One proton and four neutrons in the 0d5/2 shell with a Gaussian force: bounds on the lowest T = 3/2 level

One proton and four neutrons occupy one j = 5/2 orbit, a finite basis of 12 states, as in the simplest model of ²¹F on a ¹⁶O core. In MeV,
H = −2 n₀ − 1.59 n₁ − 1.15 n₂ − 0.95 n₃ − 0.79 n₄ − 1.41 n₅,
where n_J counts the pairs of angular momentum J = 0, …, 5 (isospin 1 for even J, 0 for odd). The pair energies come, scaled and rounded, from an attraction ∝ exp(−r²/μ²) that is the same in all partial waves, with μ = 1 in units of the oscillator length. Bound E, the lowest of the eleven levels with isospin T = 3/2 and any total spin I.

Bounds are rounded outwards (lower ones down, upper ones up), and the certificate's collected terms down. Gaps and percentages come from the printed numbers.

⟨H⟩ depends only on the mean n_J ≥ 0, so minimizing it under any conditions that every state obeys bounds E from below. There are 5·4/2 = 10 pairs, so E ≥ 10·(−2) = −20. Written as a sum over pairs, T² fixes Y = n₀ + n₂ + n₄ at T(T + 1)/2 + 3·5·3/8 = 15/2. These sum rules give −18.98, at n₀ = 15/2 and n₁ = 5/2.

The square of the rank-k multipole operator (k = 1, …, 5) can't be negative. Recoupled into pairs, it is G_k = 5 + 2 Σ R_k(J) n_J ≥ 0, with R_k(J) = −6(−1)^J{5/2 5/2 J; 5/2 5/2 k} (a 6j symbol). The isovector one (k ≥ 1) is G′_k = 15 + 2 (Σ_(J even) − 3 Σ_(J odd)) R_k(J) n_J ≥ 0. The SO(5) quasi-spin Casimir gives n₀ = [(5 − v)(13 − v)/4 + t(t + 1) − 15/4]/6 at seniority v and reduced isospin t. State counting allows (v, t) = (1, 1/2), (3, 3/2) and (3, 1/2), with n₀ = 3/2, 5/6 and 1/3, so 1/3 ≤ n₀ ≤ 3/2.

Of these 12 inequalities the minimum violates five. Each step imposes the violated one that raises the bound most. Only the closest runners-up are named, and bounds come from the unrounded minima.
1. Imposing n₀ ≤ 3/2 gives E ≥ −13.88, at n₀ = 3/2, n₁ = 5/2 and n₂ = 6. In its place, G₅ (which was −6.4) would give −15.00, G₁ (which was −14) would give −15.13 and G₃ (which was −12) would give −15.70.
2. G₁ = 5 − (70 n₀ + 62 n₁ + 46 n₂ + 22 n₃ − 10 n₄ − 50 n₅)/35 is −10.3 there. Imposing G₁ ≥ 0 gives E ≥ −12.91, at n₀ = 3/2, n₂ = 255/56, n₄ = 81/56 and n₅ = 5/2. In its place, G′₅ (which was −3.0) would give −13.75.
3. G₅ = 5 − (462 n₀ − 330 n₁ + 165 n₂ − 55 n₃ + 11 n₄ − n₅)/231 is −1.31 there. Imposing G₅ ≥ 0 gives E ≥ −12.65, at n₀ = 3/2, n₁ ≈ 0.475, n₂ ≈ 3.60, n₄ ≈ 2.40 and n₅ ≈ 2.02. In its place, G′₁ (which was −4.3) would give −12.73.
Now all 12 hold. For a certificate, subtract the conditions with rounded multipliers, collect terms, and give all 10 pairs the lowest coefficient:
H ≥ H − 0.4999 (3/2 − n₀) − 0.1434 G₁ − 0.1958 G₅ − 0.7941 (Y − 15/2)
≥ 3.5099 − 1.6158 n₀ − 1.6157 n₁ − 1.6158 n₂ − 0.9065 n₃ − 1.6158 n₄ − 1.6158 n₅
≥ 3.5099 − 10·1.6158 ≥ −12.65.
Leaving out one group at a time, the linear program falls to −13.75 without the odd-rank G_k and to −12.94 without seniority, and can spare the G′_k or the even-rank G_k.

Trial states in this sector bound E from above. The one of seniority 1, with n_J ≈ 1.50, 0.36, 2.14, 0.83, 3.86, 1.31, gives E ≤ −11.71. The best T = 3/2 vector in 12 determinants (9 ms), with n_J ≈ 1.36, 0.55, 2.47, 0.43, 3.67, 1.51, gives E ≤ −11.88. The best vector's excess of 0.77 MeV over −12.65 comes from the certificate's terms (multiplier times value in the unrounded state), led by 0.7093·0.435 for n₃ (40%), 0.1958·1.24 for G₅ (32%), 0.1434·1.00 for G₁ (19%) and 0.4999·0.141 for (3/2 − n₀) (9%).

For O of the form a†a†a† (T1) or a†a†a (T2), the three-body terms of O†O + OO† ≥ 0 cancel, which leaves 25 matrix conditions on the n_J, of size ≤ 6. Step 3 violates four, above all T2 at rank 7/2 and isospin 1/2. That one implies −74 n₀ + 233 n₁ − 25 n₂ + 186 n₃ + 37 n₄ − 56 n₅ ≥ 0, where step 3 has −115, and this cut alone gives −12.50. With all 25, a minimum (uncertified) has n_J ≈ 1.50, 0.78, 3.00, 0.00, 3.00, 1.72.
conditions | E ≥ | gap | time
sum rules | −18.98 | 573% | <1 ms
linear program | −12.65 | 62% | 1 ms
+ T1 | −12.59 | 57% | 20 ms
+ T2 | −12.49 | 49% | 40 ms
Gaps to the upper bound are shares of the 1.24 MeV of binding below −10.64, the mean energy of all T = 3/2 states. So −12.49 ≤ E ≤ −11.88 MeV, with the lower bound from the T2 row, whose own certificate isn't printed.

With one proton, other numbers of neutrons and the least isospin that each allows, the two lower bounds and the upper one are:
neutrons | levels | linear program | + T1, T2 | E ≤
2 | 9 | −4.97 | −4.97 | −4.72
3 | 13 | −8.33 | −8.16 | −7.49
4 | 11 | −12.65 | −12.49 | −11.88
5 | 5 | −17.25 | −16.71 | −16.07
6 | 1 | −22.05 | −22.05 | −21.82
The second difference E(3) + E(5) − 2E(4) is therefore between −1.11 and 1.42 MeV. Its sign is left open.